Order of two Bloch levels at Γ in a body-centred orthorhombic lattice with space group Ibca

A particle in the infinite continuum has H = −∇² + V, with

V = −2 C₁ + 5 C₂ + 3 C₃
C₁ = cos 2x
C₂ = sin x sin 2y cos z
C₃ = sin 2x cos y sin z

The coordinates are the phases bᵢ·r of the conventional cell's reciprocal basis, so ∇² = ∂x² + 0.75∂y² + 1.25∂z², with energies in units of ħ²b₁²/2m. Reciprocal vectors G = (h, j, l) have integer entries with h + j + l even, and |G|² = h² + 0.75j² + 1.25l².

At Bloch vector k = (0, 0, 0), sector A is odd under (x, y, z) → (−x, y, z + π), (−x, −y + π, z) and (x, y + π, −z). Sector B is odd under (−x, y, z + π), (x + π, −y, z) and (x, y + π, −z). Bound their lowest levels, E_A and E_B, and Δ = E_B − E_A.

Bounds are rounded outwards (lower ones down, upper ones up). Percentages, and bounds on Δ for this V, come from the printed numbers.

Term by term V ≥ −(2×1 + 5×1 + 3×1) = −10, and subdividing the cell proves V ≥ v = −4.26.

Sector A has symmetrized waves of kinetic energy 1.75, 2, 5.25, …, of which 13 are needed.

function | kinetic energy t | mean square
f₁ = sin x sin y | 1.75 | 1/4
f₂ = cos y cos z | 2 | 1/4
f₃ = cos x sin 2y sin z | 5.25 | 1/8
f₄ = cos 2x cos y cos z | 6 | 1/8
f₅ = sin x sin y cos 2z | 6.75 | 1/8
f₆ = sin x sin 3y | 7.75 | 1/4
f₇ = cos 3y cos z | 8 | 1/4
f₈ = sin 2x sin 2z | 9 | 1/4
f₉ = sin 3x sin y | 9.75 | 1/4
f₁₀ = cos 2x cos 3y cos z | 12 | 1/8
f₁₁ = sin 2x cos 2y sin 2z | 12 | 1/8
f₁₂ = sin x sin 3y cos 2z | 12.75 | 1/8
f₁₃ = cos 3x sin 2y sin z | 13.25 | 1/8

C₁f₁ = −(1/2) f₁ + (1/2) f₉
C₂f₁ = (1/4) f₂ − (1/4) f₄ − (1/4) f₇ + (1/4) f₁₀
C₃f₁ = (1/4) f₃ − (1/4) f₁₃
Vf₁ = f₁ + 1.25 f₂ + 0.75 f₃ − 1.25 f₄ − 1.25 f₇ − f₉ + 1.25 f₁₀ − 0.75 f₁₃
C₁f₂ = f₄
C₂f₂ = (1/4) f₁ + (1/4) f₅ + (1/4) f₆ + (1/4) f₁₂
C₃f₂ = (1/4) f₈ + (1/4) f₁₁
Vf₂ = 1.25 f₁ − 2 f₄ + 1.25 f₅ + 1.25 f₆ + 0.75 f₈ + 0.75 f₁₁ + 1.25 f₁₂

So f₁ has energy θ = 1.75 + 1 = 2.75, and squared couplings (after normalization) w₂ = 1.25² = 1.5625, w₃ = 0.75²/2 = 0.28125, w₄ = 1.25²/2 = 0.78125, w₇ = 1.25² = 1.5625, w₉ = 1² = 1, w₁₀ = 1.25²/2 = 0.78125 and w₁₃ = 0.75²/2 = 0.28125. Orthogonal to f₁ and f₂, H ≥ t + v ≥ 5.25 − 4.26 = 0.99. So E = −0.21 is a lower bound if the Schur complement of H − E on f₁ and f₂ is nonnegative. Each other function lowers that by at most the product of its couplings over t + v − E, which leaves 1/4 × [[a, b], [b, c]], with
a = 2.96 − 0.28125/1.2 − 0.78125/1.95 − 1.5625/3.95 − 1/5.7 − 0.78125/7.95 − 0.28125/9.2 ≥ 1.625
c = 2.21 − 2/1.95 − 0.78125/2.7 − 1.5625/3.7 − 0.5625/4.95 − 0.28125/7.95 − 0.78125/8.7 ≥ 0.233
|b| = |1.25 − 1.25/1.95| ≤ 0.609
As a > 0 and ac ≥ b², E_A ≥ −0.21. From above, f₁ + u f₂ has energy (2.75 + 2.5 u + 2 u²)/(1 + u²), and u = −1.3 gives E_A ≤ 1.08.

Sector B starts at t = 1.75, 2, 2.25, …, of which 14 are needed.

function | t | mean square
g₁ = sin x cos y | 1.75 | 1/4
g₂ = sin y cos z | 2 | 1/4
g₃ = cos x sin z | 2.25 | 1/4
g₄ = cos x cos 2y sin z | 5.25 | 1/8
g₅ = cos 2x sin y cos z | 6 | 1/8
g₆ = sin x cos y cos 2z | 6.75 | 1/8
g₇ = sin x cos 3y | 7.75 | 1/4
g₈ = sin 3y cos z | 8 | 1/4
g₉ = sin 3x cos y | 9.75 | 1/4
g₁₀ = cos 3x sin z | 10.25 | 1/4
g₁₁ = cos 2x sin 3y cos z | 12 | 1/8
g₁₂ = sin 2x sin 2y sin 2z | 12 | 1/8
g₁₃ = sin x cos 3y cos 2z | 12.75 | 1/8
g₁₄ = cos 3x cos 2y sin z | 13.25 | 1/8

C₁g₁ = −(1/2) g₁ + (1/2) g₉
C₂g₁ = (1/4) g₂ − (1/4) g₅ + (1/4) g₈ − (1/4) g₁₁
C₃g₁ = (1/4) g₃ + (1/4) g₄ − (1/4) g₁₀ − (1/4) g₁₄
Vg₁ = g₁ + 1.25 g₂ + 0.75 g₃ + 0.75 g₄ − 1.25 g₅ + 1.25 g₈ − g₉ − 0.75 g₁₀ − 1.25 g₁₁ − 0.75 g₁₄
C₁g₂ = g₅
C₂g₂ = (1/4) g₁ + (1/4) g₆ − (1/4) g₇ − (1/4) g₁₃
C₃g₂ = (1/4) g₁₂
Vg₂ = 1.25 g₁ − 2 g₅ + 1.25 g₆ − 1.25 g₇ + 0.75 g₁₂ − 1.25 g₁₃

Here θ = 1.75 + 1 = 2.75, and w₂ = 1.25² = 1.5625, w₃ = 0.75² = 0.5625, w₄ = 0.75²/2 = 0.28125, w₅ = 1.25²/2 = 0.78125, w₈ = 1.25² = 1.5625, w₉ = 1² = 1, w₁₀ = 0.75² = 0.5625, w₁₁ = 1.25²/2 = 0.78125 and w₁₄ = 0.75²/2 = 0.28125. Keeping g₁ and g₂, with E = −2.16 below 2.25 − 4.26:
a = 4.91 − 0.5625/0.15 − 0.28125/3.15 − 0.78125/3.9 − 1.5625/5.9 − 1/7.65 − 0.5625/8.15 − 0.78125/9.9 − 0.28125/11.15 ≥ 0.301
c = 4.16 − 2/3.9 − 0.78125/4.65 − 1.5625/5.65 − 0.28125/9.9 − 0.78125/10.65 ≥ 3.1
|b| = |1.25 − 1.25/3.9| ≤ 0.93
As a > 0 and ac ≥ b², E_B ≥ −2.16. From above, g₁ + u g₂ has energy (2.75 + 2.5 u + 2 u²)/(1 + u²), and u = −1.3 gives E_B ≤ 1.08.

So far −3.24 ≤ Δ ≤ 1.29, which leaves the order open. Now let P project on a sector's n functions of least kinetic energy, listed above or not. Ritz's upper bound ignores the rest. Schur's lower bound keeps the couplings to them, but lowers V to −4.26 among them. Aronszajn's lowers W = V + 4.26 ≥ 0 to WP(PWP)⁻¹PW, and also bounds the second level, which Temple's inequality needs.

sector | n | Ritz (upper) | Schur | Aronszajn | Temple | (upper − best lower)/splitting | time
A | 1 | 2.75 | −2.60 | −2.28 | no bound | 1975% | 4 ms
A | 3 | 1.04 | −0.21 | 0.13 | −25.27 | 357% | 4 ms
A | 7 | 0.71 | 0.38 | 0.43 | −0.37 | 110% | 4 ms
A | 16 | 0.539 | 0.518 | 0.520 | 0.398 | 7.5% | 5 ms
A | 36 | 0.52385 | 0.52315 | 0.52317 | 0.51531 | 0.27% | 8 ms
A | 80 | 0.5232644 | 0.5232587 | 0.5232588 | 0.5231402 | 0.0022% | 17 ms
A | 177 | 0.52325929 | 0.52325927 | 0.52325926 | 0.52325911 | 7.9×10⁻⁶% | 56 ms
B | 1 | 2.75 | −2.68 | −2.28 | no bound | 1975% | 5 ms
B | 3 | 0.66 | −0.19 | 0.01 | no bound | 255% | 5 ms
B | 7 | 0.57 | 0.02 | 0.12 | −6.68 | 177% | 4 ms
B | 16 | 0.283 | 0.263 | 0.265 | −0.040 | 7.1% | 6 ms
B | 36 | 0.2702 | 0.2681 | 0.2682 | 0.2139 | 0.79% | 9 ms
B | 80 | 0.2685246 | 0.2685149 | 0.2685151 | 0.2680010 | 0.0037% | 17 ms
B | 176 | 0.26851587 | 0.26851586 | 0.26851584 | 0.26851535 | 3.9×10⁻⁶% | 55 ms

Hence −0.25474343 ≤ Δ ≤ −0.25474340, and B is lower. Among all the levels at this k (uncertified), E_A is band 5 and E_B is band 3.

First-order perturbation theory gives Δ = 0, missing the splitting. Second order gives 2.75 − 1.5625/0.25 − 0.28125/3.5 − 0.78125/4.25 − 1.5625/6.25 − 1/8 − 0.78125/10.25 − 0.28125/11.5 ≈ −4.240 for A, which is provably too low, by about 1870% of |Δ|. For B it gives 2.75 − 1.5625/0.25 − 0.5625/0.5 − 0.28125/3.5 − 0.78125/4.25 − 1.5625/6.25 − 1/8 − 0.5625/8.5 − 0.78125/10.25 − 0.28125/11.5 ≈ −5.431, which is provably too low, by about 2237% of |Δ|.

With λV in place of V, the two unrounded second-order sums predict Δ ≈ −1.191 λ².

λ | predicted | certified Δ
−1 | −1.19 | [−0.0617, −0.0616]
0.25 | −0.0744 | [−0.0475, −0.0474]
0.5 | −0.298 | [−0.123, −0.122]
1 | −1.19 | [−0.255, −0.254]
2 | −4.76 | [−0.411, −0.410]
4 | −19.1 | [−0.501, −0.500]